A wire with eight sharp bends

A hard-walled strip of width 1 has mitred corners. Its centre line comes from infinity, turns 75° left at A, runs 2, turns 30° right at B, runs 1, turns 75° right at C, runs 3, turns 60° left at D, runs 3, turns 30° right at E, runs 2, turns 75° right at F, runs 3, turns 60° left at G, runs 2, turns 45° right at H, and goes on for ever. Bound the eigenvalues λₙ of −∇² below the continuum's edge π².

Bounds are rounded outwards (lower ones down, upper ones up). Gaps and binding energies come from the printed numbers.

Let the two leads start 1/4 beyond the first and last inner corners. Cut each lead off. A hard wall at the cut raises the levels. A Robin wall with the coefficient κ = √(t − ε), where t is that lead's threshold, can only lower any level that lies below the energy ε. With ε at the edge, finite elements (Lehmann–Goerisch from below, Ritz from above) bracket the count:

lead kept, in widths | Robin levels ≥ | hard levels ≤ | count | time
0 | 9.123, 9.444, 9.554, 9.658, 9.920 | 9.441, 9.481, 9.842, 9.986 | 3 to 4 | 0.8 s
1/2 | 9.264, 9.454, 9.579, 9.688, 9.918 | 9.416, 9.474, 9.804, 9.917 | 3 to 4 | 0.8 s
3/2 | 9.337, 9.462, 9.618, 9.720, 9.915 | 9.376, 9.468, 9.712, 9.813, 9.975 | 4 | 0.9 s

Putting ε at each level gives the lower bounds below, and trial tails that decay at the rate κ give the upper ones. Binding is the edge minus the upper bound.

n | κ | lower | upper | binding/edge | gap/binding
1 | 0.7153 | 9.35759 | 9.35775 | 5.19% | 0.031%
2 | 0.6359 | 9.46500 | 9.46509 | 4.10% | 0.022%
3 | 0.4654 | 9.65260 | 9.65282 | 2.20% | 0.10%
4 | 0.3408 | 9.75327 | 9.75337 | 1.18% | 0.086%

So exactly four levels lie below the edge. By the same method, a lone bend has its lowest level in [9.8597, 9.8599] at 30°, [9.8208, 9.8210] at 45°, [9.7195, 9.7199] at 60° and [9.5159, 9.5166] at 75°. So by the upper bounds λ₁ binds 1.45 times as strongly as the sharpest bend alone. The table gives the trial probabilities (uncertified).

n | AB | BC | CD | DE | EF | FG | GH | both ends
1 | 30.9% | 22.1% | 27.6% | 2.1% | 0.2% | 0.1% | <0.1% | 17.0%
2 | 0.5% | 0.1% | 0.3% | 5.3% | 36.1% | 48.0% | 7.8% | 1.9%
3 | 15.4% | 4.6% | 29.2% | 13.6% | 0.2% | 1.9% | 2.0% | 33.1%
4 | 0.9% | 1.3% | 2.0% | 3.7% | 11.0% | 14.4% | 35.3% | 31.4%